Barta's bound for the XXZ model on a 9-site fragment of the honeycomb lattice

For 9 spins 1/2, H = Σ (SᵢˣSⱼˣ + SᵢʸSⱼʸ + 2 SᵢᶻSⱼᶻ) over 9 bonds: 1–2, 1–4, 3–4, 3–5, 4–6, 5–7, 6–8, 7–8, 8–9. Bound the lowest energy E with total Sᶻ = 1/2, and the step from E to the lowest energy with Sᶻ = 3/2.

Bounds are rounded outwards (lower ones down, upper ones up) unless marked “about”, and the stars' minima are rounded down. Errors and the step's range come from the printed bounds.

Rotating the sublattice {2,4,5,8} by π about z (Marshall) makes every exchange element −1/2, so E ≥ min Hψ/ψ for any ψ > 0 on the 126 configurations with 4 spins down. If a counts antiparallel bonds, ψ = 1 has Hψ/ψ = 4.5 − 1.5a. As a is at most 9 and averages 9×2×4×5/(9×8) = 5, −9 ≤ E ≤ −3.000.

Take ψ = tᵃ with t = 1.63. Exchanging an antiparallel bond's spins adds −½t^(the change in a) to the diagonal energy. The worst configuration at each a:
a | configurations | down spins of the worst | Hψ/ψ
9 | 1 | {2,4,5,8} | −4.5 − ½(t⁻¹ + 3t⁻² + 5t⁻³) ≥ −5.949
8 | 2 | {1,4,5,8} | −3.5 − ½(t + 2t⁻¹ + 3t⁻² + 2t⁻³) ≥ −5.724
7 | 15 | {2,4,7,8} | −2.5 − ½(t² + 1 + 3t⁻¹ + 2t⁻³) ≥ −5.480
6 | 31 | {2,5,6,8} | −1.5 − ½(t³ + t + 2 + t⁻¹ + t⁻²) ≥ −5.976
5 | 29 | {1,4,5,7} | −0.5 − ½(t³ + 2t + 1 + t⁻¹) ≥ −5.103
4 | 29 | {2,6,7,8} | 0.5 − ½(t³ + 2t² + t) ≥ −5.138
3 | 15 | {3,4,5,6} | 1.5 − ½(2t³ + t²) ≥ −4.160
2 | 4 | {1,2,4,6} | 2.5 − ½(2t³) ≥ −1.831
So E ≥ −5.976. Raising t worsens the row a = 6, and lowering it a = 9. Numerically, those values of a hold 12% and 59% of the true state's weight.

For comparison, a star of d bonds with Sᶻ = m has its lowest level at −Δ/4 − ½√((d+1)²/4 + (Δ² − 1)m²) if |m| ≤ (d − 1)/2, where Δ = 2 is the zz coupling. Its polarized states, at Δd/4, lie higher. H is the sum of the stars of 1, 2 and 3 bonds around {2,4,5,8}, with the minima −0.5 − 2/4, −0.5 − ½√(1.5² + 3×0.5²) and −0.5 − ½√(2² + 3×1²), so E ≥ −1 − 1.367 − 2×1.823 = −6.013.

The eigenvector certifies −5.47930 ≤ E ≤ −5.47929. Barta's and Rayleigh's bounds, each optimized, with parameters counted after symmetry and errors relative to that upper end:
  tᵃ (1 parameter): −5.958 (8.7%) and −5.134 (6.3%)
  a factor per bond and site (17 parameters): −5.594 (2.1%) and −5.418 (1.1%)
  + pairs at distance 2 (28 parameters): −5.566 (1.6%) and −5.456 (0.43%)
  + all pairs (35 parameters): −5.539 (1.1%) and −5.465 (0.26%)
Rayleigh's best t is about 2.219, and at its unrounded value Barta's bound is about −11.9.

With 3 spins down, such functions give [−4.47, −4.407]. So by them alone the step lies between −4.47 + 5.465 = 0.995 and −4.407 + 5.539 = 1.132. That sector's eigenvector certifies [−4.42243, −4.42242], and the two eigenvectors narrow the difference to [1.05686, 1.05688].